Bound states of a network with six attractive vertices and three leads

The wires are AB, BC, BL, CD, CF, DE, DG, FI, GH, HJ, IL, JK, KL of length 1. Half-infinite leads start at A, D and K. A continuous ψ has the energy ∫ψ′² + Σαψ(vertex)², with α = −3 at B, C and F; α = −2 at A, E and H; α = 0 at K and L; α = 2 at D, G, I and J. Count the levels λ = −κ² below the continuum, and bound them.

Bounds on λ and κ are rounded outwards (lower ones down, upper ones up), and for the supersolution κ coth κℓ is rounded down and κ/sinh κℓ up. Percentages and factors come from the printed bounds, and are rounded up.

For given vertex values, named after the vertices, the least energy is approached with ψ linear on the wires and nearly constant on the leads:

−A² + 5D² − E² − F² + 4G² + 4I² + 4J² + 2K² + 3L² − 2AB − 2BC − 2BL − 2CD − 2CF − 2DE − 2DG − 2FI − 2GH − 2HJ − 2IL − 2JK − 2KL
= −(A + B)² − (E + D)² + (B − C − L)² + 6(D − C/6 − G/6)² − (F + C + I)² + (23/6)(G − C/23 − 6H/23)² − (6/23)(H + C/6 + 23J/6)² + 5(I + C/5 − L/5)² − (11/30)(C − 5J/11 + 24L/11)² + (87/11)(J − 11K/87 − 4L/87)² + (163/87)(K − 91L/163)² + (480/163)L².

With five negative squares, there are exactly five negative levels.

Cutting every wire at its midpoint lowers all levels, and forcing ψ = 0 at a vertex's neighbours raises the lowest. Either way, each attractive vertex is left at the centre of a star, whose κ solves one equation.

vertex | cut star | pinned star
A | κ[1 + tanh(κ/2)] = 2, κ ≤ 1.279 | κ[1 + coth(κ)] = 2, κ ≥ 0.796
B, C | κ[3 tanh(κ/2)] = 3, κ ≤ 1.544 | unbound: Σ1/ℓ = 3 ≥ 3
E | κ[tanh(κ/2)] = 2, κ ≤ 2.4 | κ[coth(κ)] = 2, κ ≥ 1.91
F | κ[2 tanh(κ/2)] = 3, κ ≤ 1.981 | κ[2 coth(κ)] = 3, κ ≥ 1.28
H | κ[2 tanh(κ/2)] = 2, κ ≤ 1.544 | unbound: Σ1/ℓ = 2 ≥ 2

So −5.76 ≤ λ₁ ≤ −3.64.

For given vertex values, the least energy plus κ²∫ψ² is a quadratic form. Its matrix Q has the diagonal α + κ×(leads) + Σκ coth κℓ and the off-diagonals −κ/sinh κℓ. At κ = 1.96, (κ coth κℓ, κ/sinh κℓ) is (2.039, 0.564) for ℓ = 1. Rounded down and applied to (1, 1, 2, 3, 50, 2, 1, 1, 1, 1, 1, 1), Q gives

A: 1.999×1 − 0.564×1 = 1.435
B: 3.117×1 − 0.564×(1 + 2 + 1) = 0.861
C: 3.117×2 − 0.564×(1 + 3 + 2) = 2.85
D: 10.077×3 − 0.564×(2 + 50 + 1) = 0.339
E: 0.039×50 − 0.564×3 = 0.258
F: 1.078×2 − 0.564×(2 + 1) = 0.464
G: 6.078×1 − 0.564×(3 + 1) = 3.822
H: 2.078×1 − 0.564×(1 + 1) = 0.95
I: 6.078×1 − 0.564×(2 + 1) = 4.386
J: 6.078×1 − 0.564×(1 + 1) = 4.95
K: 6.038×1 − 0.564×(1 + 1) = 4.91
L: 6.117×1 − 0.564×(1 + 1 + 1) = 4.425

Such a positive vector with no negative row (a supersolution) makes Q positive semidefinite, so λ₁ ≥ −3.8416. In general Q has one negative pivot for each level below −κ². Take the pivots from A to L.

At κ = 1.953 they are 1.99, 2.94, 2.99, 9.95, 0.0011, 0.924, 5.02, 2.00, 5.72, 5.91, 5.97, 5.87, and at 1.952 the negative one is G's −4.7, so −3.8143 ≤ λ₁ ≤ −3.8103.
At κ = 1.54 they are 1.23, 1.68, 1.78, 8.34, −0.369, 0.100, 5.32, 1.29, 0.592, 5.00, 4.82, 0.788, and at 1.539 the negative ones are E's −0.37 and L's −0.32, so −2.3716 ≤ λ₂ ≤ −2.3685.
At κ = 1.194 they are 0.629, 0.298, −0.826, 8.27, −0.641, 0.577, 4.80, 0.738, 3.77, 4.01, 3.91, 0.0044, and at 1.193 the negative ones are C's −0.87, E's −0.64 and L's −0.21, so −1.4257 ≤ λ₃ ≤ −1.4232.
At κ = 0.781 they are −0.023, 35.5, 0.563, 4.91, −0.971, −2.42, 4.27, 0.199, 4.73, 0.279, 0.232, 0.205, and at 0.78 the negative ones are A's −0.025, E's −0.97, F's −2.4 and K's −0.074, so −0.6100 ≤ λ₄ ≤ −0.6084.
At κ = 0.29 they are −0.682, 1.51, −0.561, 7.11, −1.11, 0.419, 3.83, −0.198, 1.75, 8.73, 2.23, 0.015, and at 0.289 the negative ones are A's −0.68, C's −0.56, E's −1.1, H's −0.20 and L's −0.035, so −0.08410 ≤ λ₅ ≤ −0.08352.

Against those upper bounds, κ² of the deepest cut stars overstates the binding energies by at most 52%, 66%, 68%, a factor of 4.0 and a factor of 29, and the supersolution, with κ set just above the numerical ground state's, overstates the first by at most 0.83%.